Ground-state positivity for a compass model on an open chain of six sites

Each site has a spin ½ with Pauli matrices X, Y, Z, and a string is a product of these. Without a trial state, bound ⟨O⟩ from below in every ground state, for
  (a) H = −Z₁Z₂ − X₂X₃ − Z₃Z₄ − X₄X₅ − Z₅Z₆
    O = Z₅Z₆
  (b) H = −X₁X₂ − Z₂Z₃ − X₃X₄ − Z₄Z₅ − X₅X₆
    O = Z₂Z₃
  (c) H = 3X₁X₂ + 3Z₂Z₃ + X₃X₄ + 3Z₄Z₅ + 3X₅X₆
    O = −X₁X₂
  (d) H = 3Z₁Z₂ + 4X₂X₃ + 3Z₃Z₄ + 4X₄X₅ + 3Z₅Z₆
    O = −Z₁Z₂

Lower bounds are rounded down. Percentages come from the rounded numbers as printed.

(a) No operator A can lower a ground state's energy E₀, so ⟨A†[H, A]⟩ = ⟨A†(H − E₀)A⟩ ≥ 0. Write Re for the Hermitian part. Squares have nonnegative means in any state. Take
  A₁ = 4X₅ + 3iY₅Z₆
    [H, A₁] = 6X₄Z₅Z₆ − 8iY₅Z₆ − 6X₅
    Re(A₁†[H, A₁]) = −48 + 18X₄X₅ + 50Z₅Z₆
  A₂ = 3 − 2Z₅Z₆ − 2X₄X₅
    A₂² = 17 − 12Z₅Z₆ − 12X₄X₅
Let W = 2Re(A₁†[H, A₁]) + 3A₂², and compare it with O term by term:
operator | coefficient in W | in 64·O
Z₅Z₆ | 2·50 + 3·(−12) = 64 | 64
X₄X₅ | 2·18 + 3·(−12) = 0 | 0
1 | 2·(−48) + 3·17 = −45 | 0
So 64·O = W + 45. As ⟨W⟩ ≥ 0, ⟨O⟩ ≥ 45/64 ≥ 0.7031.

Numerically (uncertified) the least mean is 0.871, of which the bound proves 81%.

(b) A commutator with H has mean 0 in any eigenstate. Take
  A₁ = 9X₃ + 4iZ₂Y₃
    [H, A₁] = −8X₁Y₂Y₃ − 18iZ₂Y₃ − 8X₃ + 8Z₂Z₃X₄
    Re(A₁†[H, A₁]) = −144 + 32X₁X₂ + 194Z₂Z₃ + 32X₃X₄
  A₂ = 11 − 5X₁X₂ − 6X₃X₄ − 5iZ₂Y₃X₄
    A₂†A₂ = 207 − 110X₁X₂ − 132X₃X₄ + 60X₁X₂X₃X₄ + 50X₁Y₂Y₃X₄ − 60Z₂Z₃
  i[H, X₁Y₂Z₃]/2 = Z₂Z₃ − X₁X₂ − X₁Y₂Y₃X₄, whose mean is 0
Let W = 5Re(A₁†[H, A₁]) + A₂†A₂ + 50(i[H, X₁Y₂Z₃]/2):
operator | in W | in 960·O
Z₂Z₃ | 5·194 − 60 + 50 = 960 | 960
X₁X₂ | 5·32 − 110 + 50·(−1) = 0 | 0
X₃X₄ | 5·32 − 132 = 28 | 0
X₁X₂X₃X₄ | 60 | 0
X₁Y₂Y₃X₄ | 50 + 50·(−1) = 0 | 0
1 | 5·(−144) + 207 = −513 | 0
So 960·O = W + 513 − 28X₃X₄ − 60X₁X₂X₃X₄. As ⟨W⟩ ≥ 0 and no string's mean exceeds 1 in size, ⟨O⟩ ≥ (513 − 28 − 60)/960 = 85/192 ≥ 0.4427.

Numerically the least mean is 0.483, of which the bound proves 92%.

(c) Take
  A₁ = 4Y₂ − 8iX₁Z₂ − iX₂Z₃
    [H, A₁] = 24iX₁Z₂ − 42Y₂ − 24iX₂Z₃ − 2X₂Y₃X₄
    Re(A₁†[H, A₁]) = −336 − 432X₁X₂ − 54Z₂Z₃ − 2X₃X₄ + 16X₁Y₂Y₃X₄
  i[H, X₁Y₂Z₃]/2 = −3Z₂Z₃ + 3X₁X₂ + X₁Y₂Y₃X₄, whose mean is 0
Let W = Re(A₁†[H, A₁]) − 16(i[H, X₁Y₂Z₃]/2):
operator | in W | in 480·O
X₁X₂ | −432 − 16·3 = −480 | −480
Z₂Z₃ | −54 − 16·(−3) = −6 | 0
X₃X₄ | −2 | 0
X₁Y₂Y₃X₄ | 16 − 16 = 0 | 0
1 | −336 | 0
So 480·O = W + 336 + 6Z₂Z₃ + 2X₃X₄. Thus ⟨O⟩ ≥ (336 − 6 − 2)/480 = 41/60 ≥ 0.6833.

Numerically the least mean is 0.780, of which the bound proves 88%.

(d) Take
  A₁ = 5X₂ − 3iZ₁Y₂
    [H, A₁] = 30iZ₁Y₂ − 18X₂ + 24Z₁Z₂X₃
    Re(A₁†[H, A₁]) = −180 − 204Z₁Z₂ − 72X₂X₃
  A₂ = 10X₁ − 6iY₁Z₂ + 7X₁X₂X₃
    A₂†A₂ = 185 + 120Z₁Z₂ + 140X₂X₃
Let W = 2Re(A₁†[H, A₁]) + A₂†A₂:
operator | in W | in 288·O
Z₁Z₂ | 2·(−204) + 120 = −288 | −288
X₂X₃ | 2·(−72) + 140 = −4 | 0
1 | 2·(−180) + 185 = −175 | 0
So 288·O = W + 175 + 4X₂X₃. Thus ⟨O⟩ ≥ (175 − 4)/288 = 19/32 ≥ 0.5937.

Numerically the least mean is 0.781, of which the bound proves 76%.